Exactly solvable pieces for the SU(3) Heisenberg model on a five-coordinated tetragonal net, J = (1, 1, 1)

SU(3) spins, each with three colours, sit on an infinite five-coordinated tetragonal net. Its 3D cell has eight sites (A1 to A8), and A8(−1,1,1) is A8 shifted by (−1,1,1) cells. Each cell's 20 bonds form three symmetry classes:
class 1, J₁ = 1: A1–A7, A1–A8(−1,1,1), A2–A3, A2–A4, A3–A6, A4–A6(0,0,1), A5–A7(1,−1,0), A5–A8 (making chains)
class 2, J₂ = 1: A1–A4, A1–A4(−1,0,0), A2–A7, A2–A7(0,−1,0), A3–A5, A3–A5(−1,0,0), A6–A8, A6–A8(0,1,0) (making chains)
class 3, J₃ = 1: A1–A2, A3–A7(0,−1,0), A4–A8(0,1,1), A5–A6 (making dimers)
H = Σ J Pᵢⱼ counts each bond once, and Pᵢⱼ swaps two sites' colours. Bound the ground-state energy per site, e.

Decimal bounds are rounded outwards (lower ones down, upper ones up). Gaps and percentages come from the printed numbers.

Let pₖ be the mean of ⟨P⟩ over class k. The classes have 1, 1 and 1/2 bonds per site, so e = p₁ + p₂ + (1/2)p₃. An operator inequality on a small piece, averaged over its symmetry copies, constrains p₁, p₂ and p₃ in any state. Minimizing e under such constraints gives a lower bound. A piece's sites are numbered as listed. The sum C of all swaps within a set equals Σ (column − row) over the boxes of its Young diagram, which has at most three rows, and subsets' diagrams combine by the Littlewood–Richardson rule. Diagrams are given by row lengths, in the order of the C terms.

Single bonds allow −1 ≤ p₁, p₂, p₃ ≤ 1, so e ≥ −5/2, with the optimum p = (−1, −1, −1).

Stars.
(a) On the five-arm star {A1, A2, A4, A7, A4(−1,0,0), A8(−1,1,1)}, P₁₂+P₁₃+P₁₄+P₁₅+P₁₆ = C(1…6) − C(2…6) has minimum −2, at [3,2,1] [3,2] (C = 0, 2) and [4,1,1] [4,1] (C = 3, 5), and next −1, for example at [2³] [2,2,1] (C = −3, −2). Its bonds 1–4, 1–6 (class 1), 1–3, 1–5 (class 2) and 1–2 (class 3) give 2p₁ + 2p₂ + p₃ ≥ −2, which the last optimum's −5 violates.
By (a), e = (1/2)(2p₁ + 2p₂ + p₃) ≥ −1, now at p = (−1/2, 0, −1).

Simplices gain nothing, as p = (−1/2, 0, −1) still satisfies the one inequality kept for these pieces: p₁ + p₂ + p₃ ≥ −3, from equal weights on the triangle {A1, A2, A4}.

Complete multipartite pieces.
(b) On the square {A1, A2, A4, A7} (opposite corners first), P₁₃+P₁₄+P₂₃+P₂₄ = C(1…4) − C(3,4) − C(1,2) has minimum −2, at [2,1,1] [2] [1,1] (C = −2, 1, −1) and [2,2] [2] [2] (C = 0, 1, 1), up to swapping like groups of sites, and next 0, for example at [2,1,1] [1,1] [1,1] (C = −2, −1, −1). Its bonds 1–4, 2–3 (class 1) and 1–3, 2–4 (class 2) give 2p₁ + 2p₂ ≥ −2, which the last optimum's −1 satisfies.
They gain nothing, as p = (−1/2, 0, −1) still satisfies the one inequality kept for these pieces.

Pieces with weighted inner bonds.
(c) On the 5-site piece {A1, A4(−1,0,0), A2, A4, A7}, 2(P₃₄+P₃₅) + P₁₂+P₁₃+P₁₄+P₁₅ = C(1…5) − C(2…5) + 2C(3…5) − 2C(4,5) has minimum −4, at [2,2,1] [2,1,1] [1³] [1,1] (C = −2, −2, −3, −1), [2,2,1] [2,2] [2,1] [2] (C = −2, 0, 0, 1) and [3,1,1] [3,1] [2,1] [2] (C = 0, 2, 0, 1), and next −2. Its bonds 1–5, 3–4 (class 1), 1–2, 1–4, 3–5 (class 2) and 1–3 (class 3), counted with their weights, give 3p₁ + 4p₂ + p₃ ≥ −4, which the last optimum's −5/2 satisfies.
They gain nothing, as p = (−1/2, 0, −1) still satisfies all 38 inequalities kept for these pieces. The others aren't listed here.

Trial states give upper bounds.
A group of n sites, antisymmetrized in n colours, has P = −1 inside. Between groups of n and m sites with s colours in common, ⟨P⟩ = s/(nm).
Colour {A1, A2} with 1,2, {A3, A6} with 2,3, {A4, A8(0,1,1)} with 1,3, {A5, A7(1,−1,0)} with 1,3, {A8, A1(1,−1,−1)} with 1,2, {A2(0,0,1), A4(0,0,1)} with 1,3, {A3(0,0,1), A7(0,−1,1)} with 2,3 and {A5(0,0,1), A6(0,0,1)} with 1,2, and repeat by (1,0,0), (0,1,0) and (0,0,2). Then p₁ = (4 × (−1) + 12 × 1/4)/16 = −1/16, p₂ = 1/4 and p₃ = (4 × (−1) + 4 × 1/4)/8 = −3/8, so e ≤ 0.
Colour {A1, A4(−1,0,0), A8(−1,1,1)} with 1,2,3, {A2, A3, A7(0,−1,0)} with 1,2,3, {A5, A6, A8} with 1,2,3, {A7, A3(0,1,0), A5(−1,1,0)} with 1,2,3, {A1(0,1,0), A2(0,1,0), A4(0,1,0)} with 1,2,3 and {A6(0,1,0)} with 1, and repeat by (1,0,0), (0,2,0) and (0,0,1). Then p₁ = (5 × (−1) + 11 × 1/3)/16 = −1/12, p₂ = (5 × (−1) + 11 × 1/3)/16 = −1/12 and p₃ = (5 × (−1) + 3 × 1/3)/8 = −1/2, so e ≤ −5/12 < −0.4166.
Random colours have e = 5/6, and the second state gains 5/4 on that.

Each row keeps the pieces above it, except in the last column. Gaps run from the exact fractions above to the −5/12 of the second state, relative to that gain.
pieces added | inequalities kept for these pieces (the strongest for each left side) | e ≥ | gap | e ≥ from these and single bonds
single bonds | 6 | −2.5000 | 167% | −2.5000
stars | 13 | −1.0000 | 47% | −1.0000
simplices | 1 | −1.0000 | 47% | −2.5000
complete multipartite pieces | 1 | −1.0000 | 47% | −1.5000
pieces with weighted inner bonds | 38 | −1.0000 | 47% | −1.3572
The last column also rests on:
  4p₁ + 3p₂ + p₃ ≥ −4, from weights 2 (3–4, 3–5) and 1 (1–2, 1–3, 1–4, 1–5) on the 5-site piece {A1, A8(−1,1,1), A2, A4, A7}
  for complete multipartite pieces, e = (1/2)p₃ + (1/2)(2p₁ + 2p₂) ≥ −1/2 − 1 = −3/2
  for pieces with weighted inner bonds, e = (3/14)p₃ + (1/7)(3p₁ + 4p₂ + p₃) + (1/7)(4p₁ + 3p₂ + p₃) ≥ −3/14 − 4/7 − 4/7 = −19/14
Of the inequalities kept in all rows together, 48 aren't printed above, as no bound in the table needs them.

So −1.0000 ≤ e ≤ −0.4166.

With unweighted pieces alone, the bound depends on the number of colours as follows:
colours | inequalities that decide | e ≥
2 | 2p₁ + 2p₂ ≥ −1 (four-arm star); p₁ + p₂ + p₃ ≥ 0 (triangle) | −1/4
3 | 2p₁ + 2p₂ + p₃ ≥ −2 (five-arm star) | −1
4 | 2p₁ + 2p₂ + p₃ ≥ −3 (five-arm star) | −3/2
5 | 2p₁ + 2p₂ + p₃ ≥ −4 (five-arm star) | −2
6 or 8 | p₁ ≥ −1 (bond); p₂ ≥ −1 (bond); p₃ ≥ −1 (bond) | −5/2